Five strictly correlated electrons in a row of three model atoms

On a continuous line, the density ρ is a sum of normalized peaks, with weights 2.75 for exp(−|x|), 1.25 for exp(−2|x − 6|) and 1 for exp(−1.5|x − 9|). Pairs at distance d repel with w = 1/(d + 1). V is the least mean repulsion of any plan, a joint distribution of the five positions with density ρ.

Bounds on the repulsion are rounded outwards (lower ones down, upper ones up), but the terms of a sum to the nearest. Gaps come from the printed numbers.

Let N(x) be the mean number to the left of x. For falling, convex w, Seidl's plan is optimal (Colombo, De Pascale and Di Marino): draw t uniformly from (0, 1), and put the electrons where N(x) = t, t + 1, t + 2, t + 3 and t + 4. It keeps the count in every interval as steady as whole numbers allow. Here the electrons' territories meet at x = −0.32, 0.61, 5.55 and 7.36.

To bound its energy, cut t into K equal slices. Since w is convex, a pair's mean repulsion in a slice is at least w at its mean distance (Jensen), and at most the chord of w there, drawn across all distances that the positions' ranges allow (w at the least, if they are unbounded). For K = 5, with the chords from unrounded positions:
t | ranges of the positions | mean positions | repulsion ≥ | ≤
0 to 0.2 | −∞ to −1.93, −0.32 to −0.14, 0.61 to 0.92, 5.55 to 5.84, 7.36 to 8.41 | −2.928, −0.225, 0.753, 5.705, 7.958 | 0.2701 + 0.2136 + 0.1038 + 0.0841 + 0.5056 + 0.1443 + 0.1089 + 0.1680 + 0.1219 + 0.3074 ≥ 2.027 | 2.262
0.2 to 0.4 | −1.93 to −1.23, −0.14 to 0.02, 0.92 to 1.37, 5.84 to 6.02, 8.41 to 8.86 | −1.54, −0.06, 1.13, 5.93, 8.65 | 0.4032 + 0.2725 + 0.1181 + 0.0894 + 0.4566 + 0.1431 + 0.1030 + 0.1724 + 0.1174 + 0.2688 ≥ 2.144 | 2.176
0.4 to 0.6 | −1.23 to −0.83, 0.02 to 0.18, 1.37 to 2.21, 6.02 to 6.22, 8.86 to 9.15 | −1.02, 0.10, 1.73, 6.11, 9.00 | 0.4717 + 0.2667 + 0.1230 + 0.0907 + 0.3802 + 0.1427 + 0.1010 + 0.1859 + 0.1209 + 0.2571 ≥ 2.139 | 2.173
0.6 to 0.8 | −0.83 to −0.54, 0.18 to 0.37, 2.21 to 4.83, 6.22 to 6.54, 9.15 to 9.61 | −0.679, 0.271, 3.411, 6.364, 9.355 | 0.5128 + 0.1965 + 0.1243 + 0.0906 + 0.2415 + 0.1410 + 0.0992 + 0.2530 + 0.1440 + 0.2506 ≥ 2.053 | 2.161
0.8 to 1 | −0.54 to −0.32, 0.37 to 0.61, 4.83 to 5.55, 6.54 to 7.36, 9.61 to ∞ | −0.43, 0.48, 5.27, 6.87, 10.28 | 0.5236 + 0.1493 + 0.1205 + 0.0854 + 0.1727 + 0.1353 + 0.0926 + 0.3846 + 0.1664 + 0.2268 ≥ 2.057 | 2.223

Averaging over the slices, with the last upper bound standing for V in gap/V:
K | V ≥ | V ≤ | gap/V | time
1 | 1.96 | 4.59 | 125% | 0.01 s
2 | 2.04 | 2.60 | 27% | 0.02 s
5 | 2.0840 | 2.1990 | 5.5% | 0.04 s
20 | 2.0951 | 2.1075 | 0.59% | 0.1 s
100 | 2.09624 | 2.09747 | 0.059% | 0.7 s
500 | 2.096343 | 2.096499 | 0.0074% | 3 s

The dual certificate is the Kantorovich potential u, whose slope at x is the leftward force from the other electrons when one is at x. With u(−∞) = 0, uncertified and from unrounded positions:
x | ρ | N(x) | the others | u′ | u
−4 | 0.025 | 0.025 | −0.3, 0.6, 5.6, 7.5 | 0.09 | 0.57
−3 | 0.068 | 0.068 | −0.3, 0.7, 5.7, 7.8 | 0.13 | 0.68
−2 | 0.19 | 0.186 | −0.1, 0.9, 5.8, 8.4 | 0.21 | 0.85
−1 | 0.51 | 0.506 | 0.1, 1.7, 6.1, 9.0 | 0.32 | 1.11
0 | 1.4 | 1.375 | −1.3, 1.3, 6.0, 8.8 | 0.03 | 1.38
1 | 0.51 | 2.244 | −1.7, −0.1, 5.9, 8.5 | −0.26 | 1.19
2 | 0.19 | 2.564 | −0.9, 0.1, 6.2, 9.1 | −0.14 | 0.99
3 | 0.072 | 2.683 | −0.7, 0.3, 6.3, 9.3 | −0.04 | 0.90
4 | 0.048 | 2.737 | −0.6, 0.3, 6.4, 9.4 | 0.03 | 0.90
5 | 0.18 | 2.827 | −0.5, 0.4, 6.6, 9.7 | 0.12 | 0.98
6 | 1.3 | 3.377 | −1.3, 0.0, 1.3, 8.8 | 0.003 | 1.06
7 | 0.21 | 3.939 | −0.4, 0.5, 5.4, 10.4 | −0.13 | 0.98
8 | 0.19 | 4.100 | −2.6, −0.2, 0.7, 5.7 | −0.13 | 0.84
9 | 0.75 | 4.498 | −1.0, 0.1, 1.7, 6.1 | −0.10 | 0.73
10 | 0.17 | 4.888 | −0.4, 0.5, 5.3, 6.8 | −0.10 | 0.63
11 | 0.037 | 4.975 | −0.3, 0.6, 5.5, 7.2 | −0.08 | 0.54

Moving the peaks, with their shapes fixed (K = 200):
centres | V ≥ | V ≤
0, 3, 4.5 | 2.91268 | 2.91335
0, 4.5, 6.75 | 2.39722 | 2.39778
0, 9, 13.5 | 1.76840 | 1.76886
0, 12, 18 | 1.59439 | 1.59491